Ising model on the Cairo pentagonal lattice, with J₁, J₂, J₄ and J₆

The infinite Cairo pentagonal lattice has sites (0,0), (4,4) of type A and (1,−3), (−3,−1), (3,1), (−1,3) of type B, repeated with periods (8,0) and (0,8), with metric R² = x² + y². Each site has a spin σ = ±1, and H = Σ J σᵢσⱼ, counting each pair once, with couplings labelled by symmetry class.

class | R² | example | pairs per site
1 | 8 | (5,−1) to (3,1), B–B | 1/3
2 | 10 | (0,0) to (3,1), A–B | 4/3
4 | 26 | (0,0) to (1,5), A–B | 4/3
6 | 40 | (−3,−1) to (3,1), B–B | 2/3

Bound the ground-state energy per site, E₀, for (J₁, J₂, J₄, J₆) = (−3, 1, −1, 1), (3, 1, −1, 1), (3, 2, 3, 3), (20, −7, −12, 10) and (6, 5, −1, −1).

With spatial averages C = ⟨σᵢσⱼ⟩, the energy per site is E = (1/3)J₁C₁ + (4/3)J₂C₂ + (4/3)J₄C₄ + (2/3)J₆C₆. An inequality that holds in every state of a small cluster can be averaged over all the cluster's symmetry images. That makes it a linear constraint on these moments in any configuration, periodic or not. Below, a, b, c, … are the values on a cluster's sites, in order, and brackets give the classes of their pairs. Each step adds a constraint that the last optimum violates, and minimizes E again. The steps were picked from a wider search, with the final certificate known.

For (−3, 1, −1, 1), E = −C₁ + (4/3)C₂ − (4/3)C₄ + (2/3)C₆. Term by term, E ≥ −13/3 at the moments (C₁, C₂, C₄, C₆) = (1, −1, 1, −1).
On the triangle a (5,−1), b (0,0), c (3,1) [ac in class 1; bc in 2; ab in 4], ⟨(b+c−a)²⟩ = 3 − 2C₁ + 2C₂ − 2C₄ ≥ 1, as the sum is odd, so L₁ = 1 − C₁ + C₂ − C₄ ≥ 0. It was −2 at the last optimum; now linear programming gives E ≥ −7/3 at (−1, −1, 1, −1).
On the straight row a (−3,−1), b (0,0), c (3,1) [ab, bc in 2; ac in 6], (a+b+c)² ≥ 1 gives L₂ = 1 + 2C₂ + C₆ ≥ 0. It was −2; now E ≥ −2 at (0, 0, 1, −1).
On a (0,0), b (5,−1), c (4,4), d (−1,3) [da in 2; ab, bc, cd in 4], one of a = b, b = c, c = d, d ≠ a must fail. Their failure rates obey 3(1 − C₄)/2 + (1 + C₂)/2 ≥ 1, or L₃ = 2 + C₂ − 3C₄ ≥ 0. It was −1; now E ≥ −17/9 at (1/3, 0, 2/3, −1).
On a (8,0), b (3,1), c (5,7), d (0,8), e (−1,3), f (1,−3), g (7,−5) [ab, cd, de, ga in 4; bc, ef, fg in 6], one of a = b, b ≠ c, c = d, d = e, e ≠ f, f ≠ g, g = a must fail. Their failure rates obey 4(1 − C₄)/2 + 3(1 + C₆)/2 ≥ 1, or L₄ = 5 − 4C₄ + 3C₆ ≥ 0. It was −2/3; now E ≥ −11/6 at (1/2, 0, 1/2, −1).
The certificate is E + 11/6 = L₁ + (1/6)L₂ + (1/12)L₄ + (1/4)(1 + C₆), in which no term is negative. From above, a search of periodic cells suggests σ = −1 only where x − y ≡ 0, 2, 6, 8, 12, 14, 26, 28 mod 32 (24-site cell). Per cell 2 of 8, 16 of 32, 8 of 32 and 16 of 16 pairs are antiparallel, which matches the optimum, so E₀ = −11/6.
Relative to the ordering energy (a uniformly random configuration’s energy minus this one’s), 11/6, the gap went 136%, 27%, 9.1%, 3.0%, 0, and dropping one constraint reopens it to 37% (L₁), 15% (L₂) or 3.0% (L₄). For general couplings the multipliers are −J₁/3 on L₁, (J₁ + 4J₂)/6 on L₂, (J₁ − 4J₄)/12 on L₄ and (12J₄ + 8J₆ − 5J₁ − 8J₂)/12 on (1 + C₆). Varying J₂ alone, the proof holds for 3/4 ≤ J₂ ≤ 11/8.

For (3, 1, −1, 1), E = C₁ + (4/3)C₂ − (4/3)C₄ + (2/3)C₆. With L₁ to L₄, E ≥ −83/33 at (−1, −1/11, 7/11, −9/11).
On the sites of L₁, (a−b+c)² ≥ 1 gives L₅ = 1 + C₁ − C₂ − C₄ ≥ 0. It was −6/11; now E ≥ −7/3 at (−1, −1/2, 1/2, 0).
The certificate is E + 7/3 = (2/3)L₂ + (1/3)L₃ + (1/3)L₅ + (2/3)(1 + C₁). Take σ = −1 only at (0,0), (−5,1), (3,1), (7,3), (−4,4), (1,5), with periods (8,8), (8,−8) (12-site cell). Per cell 4 of 4, 12 of 16, 4 of 16 and 4 of 8 pairs are antiparallel, which matches the optimum, so E₀ = −7/3.
Relative to the ordering energy, 7/3, the gap went 7.8%, 0, and dropping one constraint reopens it to 48% (L₂), 29% (L₃) or 7.8% (L₅). As C₂ = −1/2 + (1/4)L₃ − (3/4)L₅ + (3/4)(1 + C₁), any configuration within ε of E₀ has −1/2 − (9/4)ε ≤ C₂ ≤ −1/2 + (9/8)ε.

For (3, 2, 3, 3), E = C₁ + (8/3)C₂ + 4C₄ + 2C₆. With L₁ to L₅, E ≥ −7 at (−1, 0, −1, −1).
On the sites of L₁, (a+b+c)² ≥ 1 gives L₆ = 1 + C₁ + C₂ + C₄ ≥ 0. It was −1; now E ≥ −6 at (0, 0, −1, −1).
On a (0,0), b (−1,3), c (4,4), d (5,−1) [ab in 2; bc, cd, da in 4], one of a = b, b ≠ c, c ≠ d, d ≠ a must fail. Their failure rates obey (1 − C₂)/2 + 3(1 + C₄)/2 ≥ 1, or L₇ = 2 − C₂ + 3C₄ ≥ 0. It was −1; now E ≥ −5 at (−1/3, 0, −2/3, −1).
On a (8,0), b (7,−5), c (1,−3), d (−1,3), e (0,8), f (5,7), g (3,1) [ab, de, ef, ga in 4; bc, cd, fg in 6], one of a ≠ b, b ≠ c, c ≠ d, d ≠ e, e ≠ f, f ≠ g, g ≠ a must fail. Their failure rates obey 4(1 + C₄)/2 + 3(1 + C₆)/2 ≥ 1, or L₈ = 5 + 4C₄ + 3C₆ ≥ 0. It was −2/3; now E ≥ −101/21 at (−1/7, −1/7, −5/7, −5/7).
On a (1,−3), b (−3,−1), c (5,−1), d (0,0), e (3,1), f (−1,3), g (4,4), add these lines, whose means follow the arrows:
  ad + bd + de + df → 4C₂
  4(cg + fg) → 8C₄
  5af + be → 6C₆
  ab + ae + bf + ef − 4ac → 0, in a further class 3, with R² = 20
Over 2⁷ states the least sum is −10, so L₉ = 5 + 2C₂ + 4C₄ + 3C₆ ≥ 0. It was −2/7; now E ≥ −14/3 at (0, −1/4, −3/4, −1/2).
The certificate is E + 14/3 = (1/2)L₂ + L₆ + (1/3)L₇ + (1/2)L₉. Take σ = −1 only where y ≡ 0, 1, 4, 8, 11, 12, 15, 19, 21, 23, 25, 29 mod 32 (24-site cell). Per cell 4 of 8, 20 of 32, 28 of 32 and 12 of 16 pairs are antiparallel, which matches the optimum, so E₀ = −14/3.
Relative to the ordering energy, 14/3, the gap went 50%, 29%, 7.1%, 3.1%, 0, and dropping one constraint reopens it to 7.1% (L₂), 21% (L₆), 3.6% (L₇) or 3.1% (L₉). The simpler choice of σ = +1 on type A and σ = −1 on type B has moments (1, −1, −1, 1), so the certificate's nonzero term is L₉ = 2, and it lies (1/2)·2 = 1 above the lower bound.

For (20, −7, −12, 10), E = (20/3)C₁ − (28/3)C₂ − 16C₄ + (20/3)C₆. With L₁ to L₉, E ≥ −188/9 at (1, 1, 1, −1/3).
On the sites of L₂, (a−b+c)² ≥ 1 gives L₁₀ = 1 − 2C₂ + C₆ ≥ 0. It was −4/3; now E ≥ −388/21 at (−1/7, 1/7, 5/7, −5/7).
On the sites of L₉, add:
  −(ad + bd + de + df) → −4C₂
  −4(cg + fg) → −8C₄
  5af + be → 6C₆
  ab + ae + bf + ef − 4ac → 0, in class 3
Over 2⁷ states the least sum is −10, so L₁₁ = 5 − 2C₂ − 4C₄ + 3C₆ ≥ 0. It was −2/7; now E ≥ −488/27 at (−1/3, 0, 2/3, −7/9).
The certificate is E + 488/27 = (4/27)L₃ + (22/27)L₄ + (20/3)L₅ + (38/27)L₁₁. Take σ = −1 only at (1,−11), (5,−9), (4,−4), (1,−3), (5,−1), (0,0), (8,0), (−5,1), (3,1), (4,4), (1,5), (1,13), with periods (8,8), (16,−16) (24-site cell). Per cell 6 of 8, 16 of 32, 8 of 32 and 16 of 16 pairs are antiparallel, and the moments are (−1/2, 0, 1/2, −1), so −488/27 ≤ E₀ ≤ −18. The gap, (4/27)·(1/2) = 2/27, comes from L₃ = 1/2. The search did not close it.
Relative to the ordering energy, 18, the gap went 16%, 2.6%, 0.41%, and dropping one constraint widens it to 1.2% (L₃), 1.1% (L₄), 41% (L₅) or 2.6% (L₁₁). The simpler choice of σ = +1 only where y ≡ 1 mod 4 (6-site cell) has moments (−1, 0, 0, −1), so the certificate's nonzero terms are L₃ = 2, L₄ = 2 and L₁₁ = 2, and it lies (4/27)·2 + (22/27)·2 + (38/27)·2 = 128/27 above the lower bound.

For (6, 5, −1, −1), E = 2C₁ + (20/3)C₂ − (4/3)C₄ − (2/3)C₆. With L₁ to L₁₁, E ≥ −76/9 at (−1/3, −1, 1/3, 1).
On a (4,4), b (−1,3), c (0,0), d (3,1) [bc, cd, da in 2; ab in 4], one of a = b, b ≠ c, c ≠ d, d ≠ a must fail. Their failure rates obey (1 − C₄)/2 + 3(1 + C₂)/2 ≥ 1, or L₁₂ = 2 + 3C₂ − C₄ ≥ 0. It was −4/3; now E ≥ −20/3 at (−1, −1/2, 1/2, 1).
The certificate is E + 20/3 = (2/3)L₆ + 2L₁₂ + (4/3)(1 + C₁) + (2/3)(1 − C₆). Take σ = −1 only where 3x − y ≡ 0, 2, 14 mod 16 (12-site cell). Per cell 4 of 4, 12 of 16, 4 of 16 and 0 of 8 pairs are antiparallel, which matches the optimum, so E₀ = −20/3.
Relative to the ordering energy, 20/3, the gap went 27%, 0, and dropping one constraint reopens it to 20% (L₆) or 27% (L₁₂). In this structure (4,4) and (4,12) and their periodic copies can each change at no cost, and no two share a term, so the residual entropy is at least (1/6) ln 2 per site.

The searches whose results were kept took 0.1 s, with candidate clusters and inequalities already listed.